The magnetization curve of the spin-½ Heisenberg period-three chain

Each cell n ∈ ℤ has spins aₙ, bₙ and cₙ of length ½ (ħ = 1), and

H = H₀ − h Sᶻ_total, with H₀ = Σₙ [aₙ·bₙ − 1.5 bₙ·cₙ + 2 cₙ·aₙ₊₁].

Bound M, the ground state's Sᶻ per cell, for h ≥ 0.

Bounds on energies, M and h are rounded outwards (lower ones down, upper ones up). Widths come from the printed bounds.

Let e(h) be the ground-state energy per cell. At h = 2, the translates of

K = 0.2 a₁·b₁ + 0.8 a₂·b₂ − 0.4 b₁·c₁ − 1.1 b₂·c₂ + 0.7 c₁·a₂ + 1.3 c₂·a₃ − 0.1 aᶻ₁ − 0.9 aᶻ₂ − aᶻ₃ − 0.4 bᶻ₁ − 1.6 bᶻ₂ − 0.7 cᶻ₁ − 1.3 cᶻ₂

add up to H. The lowest sectors of K begin at −2.8266 for total Sᶻ = ½ (35 states), −2.814 for 3/2 (21), −2.785 for 5/2 (7) and −2.625 for 7/2 (1). So e(2) ≥ −2.8266.

Below, L ≤ e comes in the same way from clusters of up to ten spins, with the best added operator that cancels between translates. These are separate certificates, which are not printed, and L(2) = −2.81814 improves on the bound from K. A matrix-product state with ⟨H₀⟩ ≤ ε and magnetization m (both rounded safely) gives e ≤ U = ε − hm, rounded up. Reversing all spins shows that M ≥ 0 for h > 0. A ground state at h is a trial state at h′, so (h′ − h)M ≤ U(h) − L(h′), and the best h′ on each side gives the last column. A cluster certificate proves M = 1.5 for h > 2.312.

h | ε | m | U | L | proved M
0 | −1.81806 | 0.5 | −1.81806 | −1.81813 | within ±0.51
0.2 | −1.81806 | 0.5 | −1.91806 | −1.91812 | 0.49965 to 0.50005
0.4 | −1.81806 | 0.5 | −2.01806 | −2.01812 | 0.49982 to 0.50005
0.6 | −1.81806 | 0.5 | −2.11806 | −2.11812 | 0.49988 to 0.50006
0.8 | −1.81806 | 0.5 | −2.21806 | −2.21812 | 0.49991 to 0.50007
1 | −1.81806 | 0.5 | −2.31806 | −2.31812 | 0.49993 to 0.50008
1.2 | −1.81806 | 0.5 | −2.41806 | −2.41813 | 0.49994 to 0.50010
1.4 | −1.81806 | 0.5 | −2.51806 | −2.51813 | 0.49995 to 0.50014
1.6 | −1.81806 | 0.5 | −2.61806 | −2.61813 | 0.49995 to 0.50020
1.8 | −1.81806 | 0.5 | −2.71806 | −2.71813 | 0.49996 to 0.50040
2 | −1.81806 | 0.5 | −2.81806 | −2.81814 | 0.49 to 0.74
2.2 | −0.751 | 1.0044 | −2.9606 | −2.9651 | 0.71 to 1.33
2.4 | 0.375 | 1.5 | −3.225 | −3.225 | 1.5

The trial energy −1.81806 − 0.5h exceeds L(0) by at most 0.00007 and L(2) by at most 0.00008, so 0.5 − 0.00007/h ≤ M ≤ 0.5 + 0.00008/(2 − h) in between. For 0.5 ≤ h ≤ 1.5, this keeps M within 0.49986 to 0.50016, where 1/2 is 1/3 of saturation. The trial state at h = 0 has, averaged over n, ⟨aᶻₙ⟩ = −0.200, ⟨bᶻₙ⟩ = 0.442, ⟨cᶻₙ⟩ = 0.258, ⟨aₙ·bₙ⟩ = −0.298, ⟨bₙ·cₙ⟩ = 0.174 and ⟨cₙ·aₙ₊₁⟩ = −0.629.

At h = 1, the rows 0 and 2 give (−1.81813 + 2.31806)/1 ≤ M ≤ (−2.31806 + 2.81814)/1. That interval depends on the cluster (a run of sites in the order a₁, b₁, c₁, a₂, …) as follows.

best of up to three clusters of each length, by the sum of both L | L(0) | L(2) | M(1) | width, as a part of saturation | time
b₁…b₂ | −1.836 | −2.912 | 0.48 to 0.60 | 8.0% | 0.07 s
a₁…b₂ | −1.836 | −2.8279 | 0.482 to 0.510 | 1.9% | 0.1 s
b₁…a₃ | −1.8234 | −2.8231 | 0.494 to 0.506 | 0.80% | 0.1 s
c₁…c₃ | −1.8202 | −2.8194 | 0.4978 to 0.5014 | 0.24% | 0.3 s
a₁…b₃ | −1.81869 | −2.81844 | 0.4993 to 0.5004 | 0.073% | 0.5 s
a₁…c₃ | −1.81842 | −2.81842 | 0.49964 to 0.50036 | 0.048% | 1 s
first table (up to 10 spins) | −1.81813 | −2.81814 | 0.49993 to 0.50008 | 0.010% | 13 s

The rounded table can't prove an exactly flat plateau, but it limits how wide one can be. A state of magnetization M has ⟨H₀⟩ ≥ L + hM for every row of the first table. To be a ground state it must lie at or below every trial energy, which is possible only between the fields listed here for chosen values of M.

M | ⟨H₀⟩ ≥ | lowest h | highest h
0 | −1.81813 | 0 | (−1.81806 + 1.81813)/0.5 ≤ 0.01
1/2 | −1.81812 | 0 | (−0.751 + 1.81812)/(1.0044 − 0.5) ≤ 2.12
1 | −0.7651 | (−0.7651 + 1.81806)/(1 − 0.5) ≥ 2.10 | (0.375 + 0.7651)/(1.5 − 1) ≤ 2.29